Rydberg blockade on a 16-site patch of the Lieb lattice, at detuning Δ = 3

16 atoms sit on a square grid of spacing 1 (dots are empty):
  .  1  .  2  .
  3  4  5  6  7
  .  8  .  9  .
 10 11 12 13 14
  . 15  . 16  .
A radius of 1.6 blockades 32 pairs. No such pair may be doubly excited. In units of half the Rabi frequency, H = −Σ σˣᵢ − Δk on the allowed configurations, where k counts excited atoms and Δ = 3. Bound the lowest energy E₀.

Bounds, including those on Hψ/ψ, ⟨k⟩ and the cliques' levels, are rounded outwards (lower ones down, upper ones up). Widths come from the printed bounds.

Keeping the blockade only inside the cliques {1,3,4}, {2,5}, {6,7,9}, {8,10}, {11,12,15}, {13,14,16} enlarges the space, which can only lower the energy. Each clique is then a superatom whose drive grows as √size, with lowest level −(3 + √(9 + 4×3))/2 > −3.792 and −(3 + √(9 + 4×2))/2 > −3.562, so E₀ ≥ −4×3.792 − 2×3.562 = −22.292.

Off-diagonal elements are ≤ 0, so E₀ ≥ min Hψ/ψ for any ψ > 0 (Barta). The N(k) configurations with k excitations leave at most F(k) atoms free to be excited. Take ψ = 1.39ᵏ. Then Hψ/ψ (last column) is lowest for an excited set that leaves the most free:
k | N | such a set | its free atoms | F | −k/1.39 − 3k − 1.39F ≥
0 | 1 | {} | {1…16} | 16 | −22.24
1 | 16 | {1} | {2,6…16} | 12 | −20.4
2 | 88 | {1,2} | {8…16} | 9 | −19.95
3 | 204 | {1,8,15} | {2,6,7,9,13,14,16} | 7 | −20.89
4 | 189 | {1,2,8,15} | {9,13,14,16} | 4 | −20.44
5 | 44 | {1,2,8,9,15} | {16} | 1 | −19.99
6 | 2 | {1,2,8,9,15,16} | {} | 0 | −22.32
So this ψ gives E₀ ≥ −22.32. From above, ψ = 9.3ᵏ weights the rows by N×86.49ᵏ, mostly k = 5 (20.1%) and k = 6 (78.9%). The unrounded weights give ⟨k⟩ ≥ 5.778, so E₀ ≤ −(3 + 2/9.3)⟨k⟩ ≤ −18.57.

Now let ψ be any function of k. Barta gives E₀ ≥ −20.69 if every ratio r(k) = ψ(k+1)/ψ(k) has F(k)r(k) ≤ 20.69 − 3k − k/r(k−1). Rounding each down:
  r(0) = 20.69/16 → 1.293
  r(1) = (20.69 − 3 − 1/1.293)/12 → 1.409
  r(2) = (20.69 − 6 − 2/1.409)/9 → 1.474
  r(3) = (20.69 − 9 − 3/1.474)/7 → 1.379
  r(4) = (20.69 − 12 − 4/1.379)/4 → 1.447
  r(5) = (20.69 − 15 − 5/1.447)/1 → 2.234
and finally 20.69 − 18 − 6/2.234 ≈ 0.0042 ≥ 0. This is a tridiagonal eigenproblem with squared off-diagonals (k+1)F(k) = 16, 24, 27, 28, 20, 6. Rayleigh's upper bound replaces F(k) by its mean (k+1)N(k+1)/N(k), giving 16, 2²×88/16 ≈ 22.0, 3²×204/88 ≈ 20.9, 4²×189/204 ≈ 14.8, 5²×44/189 ≈ 5.82, 6²×2/44 ≈ 1.64.

Or each excited atom brings its own factor:
atoms | neighbours | factor | true occupation ≈
1, 2, 3, 7, 10, 14, 15, 16 | 1: {3,4,5} | 1.66 | 0.46
4, 6, 11, 13 | 4: {1,3,5,8} | 0.42 | 0.001
5, 8, 9, 12 | 5: {1,2,4,6,8,9} | 1.66 | 0.45
Of the 544 configurations, none is worse than the first of these three:
  {3,5,7,10,12,14} excited, none free: −18 − 6/1.66 ≥ −21.615
  none excited, all free: −12×1.66 − 4×0.42 ≥ −21.600
  {3,5,7,11,13} excited, none free: −15 − 3/1.66 − 2/0.42 ≥ −21.570
So E₀ ≥ −21.615, against −22.32 with one factor.

Barta's and Rayleigh's bounds, each optimized separately, with parameters counted after symmetry and widths relative to the 1.8348 that driving provably gains below −18:
  ψ(k), from the two tridiagonal eigenvalues (6 parameters): [−20.6880, −18.6684], 110%
  a factor per excited atom (3 parameters): [−21.6100, −19.4117], 120%
  × a function of k (8 parameters): [−20.3287, −19.4166], 50%
  × a factor per free atom (10 parameters): [−19.9303, −19.8091], 6.6%
  × pair factors at distance 2 in the blockade graph (16 parameters): [−19.9016, −19.8131], 4.8%
  eigenvector (all 544 configurations): [−19.8349, −19.8348]

Eigenvectors also give E₀ ≥ −18.477 at Δ = 2.75 and −21.2113 at 3.25. By concavity in Δ, the ground state's ⟨k⟩ lies between 4(19.8348 − 18.477) = 5.4312 and 4(21.2113 − 19.8348) = 5.506. So a measurement finds one of the 2 maximum independent sets with probability ≥ ⟨k⟩ − 5 ≥ 0.4312 (numerically 0.58).